Replacing an exponential by a rational function for a Gaussian well in two dimensions

(a) A particle in two dimensions has H = −∇² + V with V = r² − 150e^(−r²) (ħ²/2m = 1). E₀ is its lowest energy with angular momentum ℓ = 1. Enclose E₀ using only rational arithmetic for the lower bound.
(b) As in (a), with V = 4r² − 150e^(−r²).

Bounds are rounded outwards (lower ones down, upper ones up). Gaps and percentages come from the rounded numbers as printed.

(a) Writing ψ = re^(iθ)f(r) makes f a radial function in 4 dimensions, with ∇²f = f″ + 3f′/r and weight r³.

For real W(r), integrating ‖f′ + Wf‖² by parts gives H = A†A + U, with A = d/dr + W and U = V + div W − W², where div W = W′ + 3W/r (it is enough to treat f that vanish near r = 0). As A†A ≥ 0, E₀ ≥ inf U, and a number lies under U if the difference can be written with no negative term. Cutting the series of e^(r²) makes the well deeper, so V may be replaced by a rational function under it.

With V ≥ r² − 150/(1 + r²) and W = 22r/(r² + 2),
  div W − W² = −88(5r² − 2)/(r² + 2)²
  (r² + 1)(r² + 2)²(U + 641/6) = r⁸ + 671r⁶/6 − 287r⁴/6 − 16r²/3 + 10/3 = (r² − 1/3)²(r⁴ + 225r²/2 + 487/18) + 11r²/54 + 53/162 ≥ 0
so E₀ ≥ −641/6 > −106.834.

With V ≥ r² − 150/(1 + r² + r⁴/2) and W = 47r/(2(r² + 2)),
  div W − W² = −47(43r² − 16)/(4(r² + 2)²)
  (r² + 2)²(r⁴ + 2r² + 2)(U + 839/8) = r¹⁰ + 887r⁸/8 + 138r⁶ + 1447r⁴/4 − 297r²/2 + 15 = (r² − 1/5)²(r⁶ + 175r⁴/4 + 75r²/2 + 375) + 2701r⁸/40 + 2949r⁶/25 ≥ 0
so E₀ ≥ −839/8 = −104.875.

Upper bound. With the true V, f = e^(−ar²/2) has ⟨H⟩ = 2a + 2/a − 150(a/(a + 1))², least near a = 10.8. For a = 11, E₀ ≤ 22 + 2/11 − 150(11/12)² = −27419/264 < −103.859.

So −104.875 ≤ E₀ ≤ −103.859, a gap of 4.7% of the kinetic energy (21.5). Numerically (uncertified) E₀ ≈ −103.9012. On the same scale the lower bounds −106.834 and −104.875 miss it by 14% and 4.5%, and the upper by 0.20%.

(b) With V ≥ 4r² − 150/(1 + r²) and W = 22r/(r² + 2),
  div W − W² = −88(5r² − 2)/(r² + 2)²
  (r² + 1)(r² + 2)²(U + 849/8) = 4r⁸ + 1009r⁶/8 − 219r⁴/8 + r² + 1/2 = (r² − 1/4)²(4r⁴ + 80r² + 8) + 385r⁶/8 + 35r⁴/8 ≥ 0
so E₀ ≥ −849/8 = −106.125.

With V ≥ 4r² − 150/(1 + r² + r⁴/2) and W = 24r/(r² + 2),
  div W − W² = −48(11r² − 4)/(r² + 2)²
  (r² + 2)²(r⁴ + 2r² + 2)(U + 313/3) = 4r¹⁰ + 385r⁸/3 + 154r⁶ + 1082r⁴/3 − 512r²/3 + 56/3 = r²(r² − 1/4)²(4r⁴ + 391r²/3 + 2627/12) + (22175/48)(r² − 1/5)² + 85r²/192 + 3/16 ≥ 0
so E₀ ≥ −313/3 > −104.334.

Upper bound. With the true V, f = e^(−ar²/2) has ⟨H⟩ = 2a + 8/a − 150(a/(a + 1))², least near a = 10.9. For a = 11, E₀ ≤ 22 + 8/11 − 150(11/12)² = −27275/264 < −103.314.

So −104.334 ≤ E₀ ≤ −103.314, a gap of 4.7% of the kinetic energy (21.8). Numerically (uncertified) E₀ ≈ −103.3458. On the same scale the lower bounds −106.125 and −104.334 miss it by 13% and 4.5%, and the upper by 0.15%.